Charge transfer with three strictly correlated electrons on 10 sites of a square lattice

A finite lattice model has three electrons, at most one per site. The sites are A (1,0), B (0,1), C (8,0), D (6,1), E (7,1), F (8,1), G (5,2), H (6,2), J (8,2), K (8,3):

    A             C
  B           D E F
            G H   J
                  K

The Coulomb pair energy 100/r is rounded to w = 100, 71, 50, 45, 35, 33, 32, 28, 22, 20, 19, 17, 16, 14, 14, 14, 13, 13, 12, 12 at squared distances r² = 1, 2, 4, 5, 8, 9, 10, 13, 20, 26, 29, 36, 37, 49, 50, 53, 58, 64, 65, 68. For 0 ≤ x ≤ 0.8 the mean occupations are ρ = A x, B 0.1, C 0.2, D 0.4, E 0.3, F 0.3, G 0.4, H 0.8 − x, J 0.3, K 0.2. A plan is a mixture of configurations (lists of occupied sites) with these means, and V(x) is the least mean repulsion of any plan.

The pair energies are
   B  C  D   E   F  G   H   J   K
A 71 14 20  16  14 22  19  14  13
B    12 17  14  13 20  16  12  12
C       45  71 100 28  35  50  33
D          100  50 71 100  45  35
E              100 45  71  71  45
F                  32  45 100  50
G                     100  33  32
H                          50  45
J                             100

Lower bounds. For a potential u on the sites, let c be the least of repulsion minus summed u over the 120 configurations. Averaging over a plan gives V(x) ≥ c + Σ u_i ρ_i(x), a line of slope u_A − u_H. Each u below is optimal at the stated x, and a configuration that attains c is in brackets.
1. At x = 0, u = (5, 0, 71, 127, 119, 86, 109, 151, 82, 60) has c = 106 − 275 = −169 (AEH) and Σuρ = 327.5 − 146x, so V ≥ 158.5 − 146x.
2. At x = 0.8, u = (5, 0, 53, 60, 73, 58, 44, 49, 53, 35) has c = 79 − 118 = −39 (ACD) and Σuρ = 153.6 − 44x, so V ≥ 114.6 − 44x.
3. Lines 1 and 2 cross at x ≈ 0.43, where u = (5, 0, 66, 104, 104, 76, 75, 99, 72, 45) has c = 68 − 170 = −102 (ACH) and Σuρ = 248.6 − 94x, so V ≥ 146.6 − 94x.
4. Lines 1 and 3 cross at x ≈ 0.23, where u = (5, 0, 66, 119, 114, 86, 80, 119, 82, 60) has c = 106 − 238 = −132 (AEH) and Σuρ = 284.6 − 114x, so V ≥ 152.6 − 114x.
5. Lines 2 and 3 cross at x = 0.64, where u = (5, 0, 57, 73, 86, 67, 53, 67, 62, 44) has c = 68 − 129 = −61 (ACH) and Σuρ = 188.7 − 62x, so V ≥ 127.7 − 62x.
6. Lines 1 and 4 cross at x ≈ 0.18, where u = (5, 0, 66, 122, 114, 86, 104, 146, 82, 60) has c = 106 − 265 = −159 (AEH) and Σuρ = 317 − 141x, so V ≥ 158 − 141x.
7. Lines 3 and 5 cross at x ≈ 0.59, where u = (5, 0, 66, 103, 104, 76, 74, 97, 71, 44) has c = 68 − 168 = −100 (ACH) and Σuρ = 245.7 − 92x, so V ≥ 145.7 − 92x.
8. Lines 2 and 5 cross at x ≈ 0.73, where u = (5, 0, 53, 65, 78, 63, 49, 59, 58, 40) has c = 68 − 117 = −49 (ACH) and Σuρ = 171.1 − 54x, so V ≥ 122.1 − 54x.

Upper bounds. At both ends, and wherever the highest line changes, a plan attains it:
x = 0: 0.2 DGJ + 0.2 EHK + 0.2 FGH + 0.1 BEH + 0.1 CDH + 0.1 CHJ + 0.1 DFH costs 0.2·149 + 0.2·161 + 0.2·177 + 0.1·101 + 0.1·180 + 0.1·135 + 0.1·195 = 158.5.
Lines 1 and 6, x = 0.5/5 = 0.1: 0.2 DGJ + 0.1 AEH + 0.1 BEH + 0.1 CHJ + 0.1 CHK + 0.1 DFG + 0.1 DFH + 0.1 EHK + 0.1 FGH costs 0.2·149 + 0.1·106 + 0.1·101 + 0.1·135 + 0.1·113 + 0.1·153 + 0.1·195 + 0.1·161 + 0.1·177 = 143.9.
Lines 6 and 4, x = 5.4/27 = 0.2: 0.2 DFG + 0.2 DGJ + 0.1 AEH + 0.1 AFH + 0.1 BEH + 0.1 CHJ + 0.1 CHK + 0.1 EHK costs 0.2·153 + 0.2·149 + 0.1·106 + 0.1·78 + 0.1·101 + 0.1·135 + 0.1·113 + 0.1·161 = 129.8.
Lines 4 and 3, x = 6/20 = 0.3: 0.2 AFH + 0.2 DGJ + 0.1 AEH + 0.1 BEH + 0.1 CDK + 0.1 CHJ + 0.1 DFG + 0.1 EGK costs 0.2·78 + 0.2·149 + 0.1·106 + 0.1·101 + 0.1·113 + 0.1·135 + 0.1·153 + 0.1·122 = 118.4.
Lines 3 and 7, x = 0.9/2 = 0.45: 0.15 ACH + 0.15 AFH + 0.15 DFG + 0.15 EGK + 0.1 ADJ + 0.1 BDJ + 0.1 EGJ + 0.05 AEH + 0.05 CDK costs 0.15·68 + 0.15·78 + 0.15·153 + 0.15·122 + 0.1·79 + 0.1·74 + 0.1·149 + 0.05·106 + 0.05·113 = 104.3.
Lines 7 and 5, x = 18/30 = 0.6: 0.2 ADF + 0.2 EGK + 0.1 ACH + 0.1 ADJ + 0.1 AEG + 0.1 AFH + 0.1 BDJ + 0.1 CGJ costs 0.2·84 + 0.2·122 + 0.1·68 + 0.1·79 + 0.1·83 + 0.1·78 + 0.1·74 + 0.1·111 = 90.5.
Lines 5 and 8, x = 5.6/8 = 0.7: 0.2 ADF + 0.2 AEG + 0.1 ADJ + 0.1 AEK + 0.1 AFH + 0.1 BDJ + 0.1 CGJ + 0.1 CGK costs 0.2·84 + 0.2·83 + 0.1·79 + 0.1·74 + 0.1·78 + 0.1·74 + 0.1·111 + 0.1·93 = 84.3.
Lines 8 and 2, x = 7.5/10 = 0.75: 0.2 ADF + 0.15 AEG + 0.15 AEK + 0.1 ADJ + 0.1 AFG + 0.1 BDJ + 0.1 CGJ + 0.05 ACH + 0.05 CGK costs 0.2·84 + 0.15·83 + 0.15·74 + 0.1·79 + 0.1·68 + 0.1·74 + 0.1·111 + 0.05·68 + 0.05·93 = 81.6.
x = 0.8: 0.2 ADJ + 0.2 AEK + 0.2 AFG + 0.1 ADF + 0.1 AEG + 0.1 BCD + 0.1 CGJ costs 0.2·79 + 0.2·74 + 0.2·68 + 0.1·84 + 0.1·83 + 0.1·74 + 0.1·111 = 79.4.
Mixing neighbouring plans attains it in between, so V is exact throughout. Its greatest sag below its end-to-end chord is 10.44, and relative to that the largest gap was 100% with 2 lines, 15% with 3 or 4, 4.0% with 5, 2.7% with 6 and 2.1% with 7.

At a kink two potentials are optimal, so their difference stops a combination of counts n from fluctuating:
x | slope | in every optimal plan
0.1 | −146 → −141 | n(ABFJK) = 1
0.2 | −141 → −114 | 9n(H) + 8n(G) + n(D) = 9, and also n(DH) = 1
0.3 | −114 → −94 | 2n(ABC) + n(G) − n(DK) − 2n(H) = 0, and also n(ABCG) = 1
0.45 | −94 → −92 | 2n(H) + n(DGJK) = 2
0.6 | −92 → −62 | 3n(ABK) − 3n(E) − 4n(G) − 7n(DH) = −4, and also n(DGH) = 1
0.7 | −62 → −54 | n(AB) − n(DEH) = 0
0.75 | −54 → −44 | n(ABC) − n(H) = 1
For any bias b between −92 and −62, V(x) − bx is least at x = 0.6.